A donor in a prolate valley and a magnetic field

The masses along x, y and z are 1, 1 and 5. In effective atomic units H = ½(p_x + A_x)² + ½(p_y + A_y)² + 0.1p_z² − 1/r, with A = ½(−y, x, 0) for a field B = 1. Enclose E, the second level with L_z = m = −1 and even parity under z → −z, in the 3D continuum.

Bounds are rounded outwards (lower ones down, upper ones up). Gaps and percentages come from the printed numbers.

Without the attraction the spectrum starts at E₀ = 0.5, the lowest Landau level.

Lowering every inverse mass to 0.2 and dropping the harmonic term leaves a Coulomb level with n = 3, so E ≥ −1/(2·0.2·3²) − 0.5 ≥ −0.7778.

To prove E ≥ ε, show that H − ε has at most one negative eigenvalue. For a share t of the kinetic energy, write H − ε = [t(p² + λ²)/2 − 1/r] + W. The bracket is diagonal in the Sturmians, which are Coulomb functions with the common exponent λ and ⟨1/r⟩ = 1. Its entries are tλn − 1, with n = radial nodes + ℓ + 1, so only the first few are negative. W is a sum of squares ‖Xψ‖². Projecting each Xψ on a few Sturmians can only lower it, and leaves a finite matrix (Bazley–Fox).

Take t = 0.2, λ = 1.3 and ε = 0.1309, so that W = 0.4|p_x − ip_y − ½i(x − iy)|² + 0.025(x² + y²) + 0.0001 in this sector, where |X|² means X†X. Drop the last term, which is positive. Let c₁ to c₈ be ψ's coefficients on (nℓ) = 2p, 3p, 4p, 4f, 5p, 5f, 6p, 6f. The bracket is nonnegative on all others, and on these it gives
  −0.48c₁² − 0.22c₂² + 0.04c₃² + 0.04c₄² + 0.3c₅² + 0.3c₆² + 0.56c₇² + 0.56c₈².
Projected on n ≤ 4, the term in |p_x − ip_y − ½i(x − iy)|² adds
  0.1078(c₁ + 0.8647c₂ + 4.287c₃ + 0.1251c₄ − 4.918c₅ + 2.527c₆ + 0.9648c₇ − 0.6316c₈)²
  + 1.149(c₂ − 1.329c₃ + 0.6738c₄ + 0.6088c₅ − 0.3615c₆ − 0.08789c₇ + 0.05754c₈)².
The term in x² + y² adds
  0.1365(c₁ − (3/2)c₂ + (3√10/10)c₃ − (2√15/15)c₄ − (√5/10)c₅ + (√30/30)c₆)²
  + 0.2390(c₂ − (3√10/5)c₃ + (8√15/105)c₄ + (3√5/5)c₅ − 0.5738c₆ − (2√35/35)c₇ + (2√15/35)c₈)²
  + 0.1252(c₃ − (25√2/22)c₅ + (2√14/11)c₇)²
  + 0.1431(c₄ − (29√2/44)c₆ + (3/11)c₈)²
  + 0.01810(c₅ − (2√7/7)c₇)²
  + 0.08379(c₆ − (√2/3)c₈)².
The sum has the diagonal −0.236, 1.56, 5.16, 0.764, 4.11, 1.43, 0.765, 0.648. Eliminating c₈ down to c₁ gives the pivots 0.648, 0.752, 1.17, 1.65, 0.632, 0.549, 0.067, −0.337. With only one negative pivot, E ≥ 0.1309.

Now every square is projected on n ≤ N + 1 and ℓ ≤ max ℓ + 1. The upper bound is Rayleigh–Ritz's on n ≤ N, with its own λ, and both are checked in interval arithmetic.
N | max ℓ | functions | λ | t | lower | upper | gap/binding | seconds, given λ
3 | 2 | 2 | 1.3 | 0.19 | 0.133 | 1.11 | 3.6 | 0.09
4 | 3 | 4 | 1.7 | 0.124 | 0.196 | 0.278 | 0.30 | 0.09
6 | 5 | 9 | 2 | 0.09 | 0.2286 | 0.2373 | 0.032 | 0.1
8 | 7 | 16 | 2.5 | 0.065 | 0.23010 | 0.23102 | 0.0034 | 0.1
11 | 10 | 30 | 2.5 | 0.065 | 0.2301976 | 0.230233 | 1.3e-4 | 0.1
15 | 14 | 56 | 3 | 0.049 | 0.23020508 | 0.23020601 | 3.4e-6 | 0.1
21 | 18 | 108 | 4 | 0.029 | 0.230205686 | 0.230205739 | 2.0e-7 | 0.2
The binding energy obeys 0.269794261 ≤ E₀ − E ≤ 0.269794314, and relative gaps use its lower end. The earlier lower bounds fall short of the best upper one by 374% (heaviest mass) and 37% (the worked projection).

At N = 11 and ε = 0.2301976, W = 0.4675|p_x − ip_y − ½i(x − iy)|² + 0.008125(x² + y²) + 0.0675p_z² + 0.0016774. Without the term in |p_x − ip_y − ½i(x − iy)|², the bound is −0.25; without x² + y², the bound is 0.199; without p_z², the bound is 0.12.

Keeping only the lowest angular momenta, at N = 11 and the same λ, with t searched afresh:
max ℓ | its weight in ψ at N = 21 (uncertified) | lower | upper
1 | 0.2548 | 0.144 | 0.85
3 | 0.7302 | 0.2283 | 0.2346
5 | 0.0132 | 0.22999 | 0.2316
7 | 0.0018 | 0.230187 | 0.23032

The best Ritz function's moments (uncertified) are ⟨1/r⟩ ≈ 0.378, ⟨x² + y²⟩ ≈ 3.68, ⟨z²⟩ ≈ 6.06, ⟨p_x² + p_y²⟩ ≈ 1.10 and ⟨p_z²⟩ ≈ 0.987.

Other levels, bounded the same way:
sector | level | lower | upper | level − E ≥ | ≤
m = 0, even in z | 1 | −0.67653 | −0.67642 | −0.90674 | −0.90662
m = 0, odd in z | 1 | −0.04810 | −0.04808 | −0.27831 | −0.27828
m = −1, odd in z | 1 | 0.13325 | 0.13327 | −0.09696 | −0.09693
m = −1, even in z | 1 | −0.05750 | −0.05749 | −0.28771 | −0.28769

Varying B:
B | E₀ | binding at least | at most
0.3 | 0.15 | 0.18673 | 0.18676
0.7 | 0.35 | 0.24218 | 0.24221
1 | 0.5 | 0.26979 | 0.26980
1.4 | 0.7 | 0.29812 | 0.29813